Order of two Bloch levels at H in a body-centred cubic lattice with space group I23

A particle in the infinite continuum has H = −∇² + V, with

V = 8 C₁
C₁ = sin 3x sin 2y sin z + cyclic

Lengths are in units of a/2π and energies of (2πħ/a)²/2m, for a cube of side a. Reciprocal vectors G = (h, j, l) have integer entries with h + j + l even, and |G|² = h² + j² + l².

At Bloch vector k = (1, 0, 0), sector A is odd under (x, y, z) → (−x, y, −z) and (x, −y, −z). Sector B is even under (−x, y, −z) and (−y, −z, x). Bound their lowest levels, E_A and E_B, and Δ = E_B − E_A. “+ cyclic” adds the two images, under x → y → z → x, of all the terms before it in its sum.

Bounds and percentage ranges are rounded outwards (lower limits down, upper ones up), and each term in a sum's upper bound is rounded up. Percentages, and bounds on Δ for this V, come from the printed numbers.

Term by term V ≥ −(8×3) = −24, and subdividing the cell proves V ≥ v = −13.6.

Sector A has symmetrized waves of kinetic energy 1, 3, 3, …, of which seven are needed.

function | kinetic energy t | mean square
f₁ = sin z | 1 | 1/2
f₂ = sin 2x sin y cos 2z | 9 | 1/8
f₃ = sin x sin 3y cos z | 11 | 1/8
f₄ = sin 3x sin 2y | 13 | 1/4
f₅ = sin 3x sin 2y cos 2z | 17 | 1/8
f₆ = sin x sin 3y cos 3z | 19 | 1/8
f₇ = sin 2x sin y cos 4z | 21 | 1/8

C₁f₁ = (1/2) f₂ + (1/2) f₃ + (1/2) f₄ − (1/2) f₅ − (1/2) f₆ − (1/2) f₇
Vf₁ = 4 f₂ + 4 f₃ + 4 f₄ − 4 f₅ − 4 f₆ − 4 f₇

So f₁ has energy θ = 1, and squared couplings (after normalization) w₂ = 4²/4 = 4, w₃ = 4²/4 = 4, w₄ = 4²/2 = 8, w₅ = 4²/4 = 4, w₆ = 4²/4 = 4 and w₇ = 4²/4 = 4. Orthogonal to f₁, H ≥ t + v ≥ 3 − 13.6 = −10.6. By the Schur complement, any E below −10.6 with Σ w/(t + v − E) ≤ θ − E is a lower bound. At E = −10.61 the sum is 4/6.01 + 4/8.01 + 8/10.01 + 4/14.01 + 4/16.01 + 4/18.01 ≤ 0.666 + 0.500 + 0.800 + 0.286 + 0.250 + 0.223 = 2.725, and θ − E = 11.61, so E_A ≥ −10.61. Temple's inequality gives nothing from f₁, since −10.6, the bound on the sector's second level, doesn't exceed θ. V averages 0 in f₄, so f₁ + u f₄ has energy (1 + 4 u + 6.5 u²)/(1 + 0.5 u²), and u = −0.32 gives E_A ≤ 0.37.

Sector B starts at t = 1, 3, 3, …, of which six are needed.

function | t | mean square
g₁ = cos x + cos y + cos z | 1 | 3/2
g₂ = sin 2x sin 2y sin z + cyclic | 9 | 3/8
g₃ = sin 3x sin y sin z + cyclic | 11 | 3/8
g₄ = sin 3x sin 2y sin 2z + cyclic | 17 | 3/8
g₅ = sin 3x sin 3y sin z + cyclic | 19 | 3/8
g₆ = sin 4x sin 2y sin z + cyclic | 21 | 3/8

C₁g₁ = (1/2) g₂ + (1/2) g₃ + (1/2) g₄ + (1/2) g₅ + (1/2) g₆
Vg₁ = 4 g₂ + 4 g₃ + 4 g₄ + 4 g₅ + 4 g₆

Here θ = 1, and w₂ = 4²/4 = 4, w₃ = 4²/4 = 4, w₄ = 4²/4 = 4, w₅ = 4²/4 = 4 and w₆ = 4²/4 = 4. E must stay below 3 − 13.6 = −10.6. At E = −10.61 the sum is 4/6.01 + 4/8.01 + 4/14.01 + 4/16.01 + 4/18.01 ≤ 0.666 + 0.500 + 0.286 + 0.250 + 0.223 = 1.925, and θ − E = 11.61, so E_B ≥ −10.61. Temple fails, as −10.6 ≤ θ. V averages 0 in g₂, so g₁ + u g₂ has energy (1 + 2 u + 2.25 u²)/(1 + 0.25 u²), and u = −0.47 gives E_B ≤ 0.53.

So far −10.98 ≤ Δ ≤ 11.14, which leaves the order open. Now let P project on a sector's n functions of least kinetic energy, listed above or not. Ritz's upper bound ignores the rest. Schur's lower bound keeps the couplings to them, but lowers V to −13.6 among them. Aronszajn's lowers W = V + 13.6 ≥ 0 to WP(PWP)⁻¹PW, and also bounds the second level, which Temple's inequality needs.

sector | n | Ritz (upper) | Schur | Aronszajn | Temple | (upper − best lower)/splitting | time
A | 1 | 1.00 | −10.61 | −10.61 | no bound | 2372% | 5 ms
A | 3 | 1.00 | −9.01 | −8.66 | no bound | 1974% | 7 ms
A | 9 | 1.00 | −6.21 | −5.29 | no bound | 1285% | 7 ms
A | 22 | 0.08 | −3.95 | −3.18 | no bound | 666% | 30 ms
A | 58 | −1.15 | −1.36 | −1.33 | −6.62 | 37% | 46 ms
A | 145 | −1.242 | −1.290 | −1.287 | −2.738 | 9.2% | 0.1 s
A | 212 | −1.2718 | −1.2788 | −1.2785 | −1.5691 | 1.4% | 0.2 s
B | 1 | 1.00 | −10.61 | −10.61 | no bound | 2372% | 4 ms
B | 3 | 1.00 | −9.23 | −8.68 | no bound | 1978% | 5 ms
B | 8 | 0.35 | −4.55 | −3.63 | no bound | 813% | 5 ms
B | 18 | −0.49 | −1.31 | −1.14 | no bound | 133% | 6 ms
B | 43 | −0.750 | −0.800 | −0.797 | −6.395 | 9.6% | 12 ms
B | 100 | −0.7848 | −0.7860 | −0.7860 | −0.9960 | 0.25% | 34 ms
B | 223 | −0.7857485 | −0.7857581 | −0.7857579 | −0.7890516 | 0.0019% | 0.1 s

Hence 0.4860421 ≤ Δ ≤ 0.4927515, and A is lower. The table's percentages take the splitting as 0.4893968. Among all the levels at this k (uncertified), E_A is shared by bands 1 to 3.

First-order perturbation theory gives Δ = 0, missing the splitting. Second order gives 1 − 4/8 − 4/10 − 8/12 − 4/16 − 4/18 − 4/20 ≈ −1.239 for A, which is provably too high, by 6.7% to 8.1% of |Δ|. For B it gives 1 − 4/8 − 4/10 − 4/16 − 4/18 − 4/20 ≈ −0.572, which is provably too high, by 43% to 44% of |Δ|.

With λV in place of V, the two unrounded second-order sums predict Δ ≈ 0.6667 λ².

λ | predicted | certified Δ
−1 | 0.667 | [0.486, 0.493]
0.25 | 0.0417 | [0.0409, 0.0410]
0.5 | 0.167 | [0.155, 0.156]
1 | 0.667 | [0.486, 0.493]
2 | 2.67 | [0.11, 0.26]
4 | 10.7 | [−0.8, 1.2]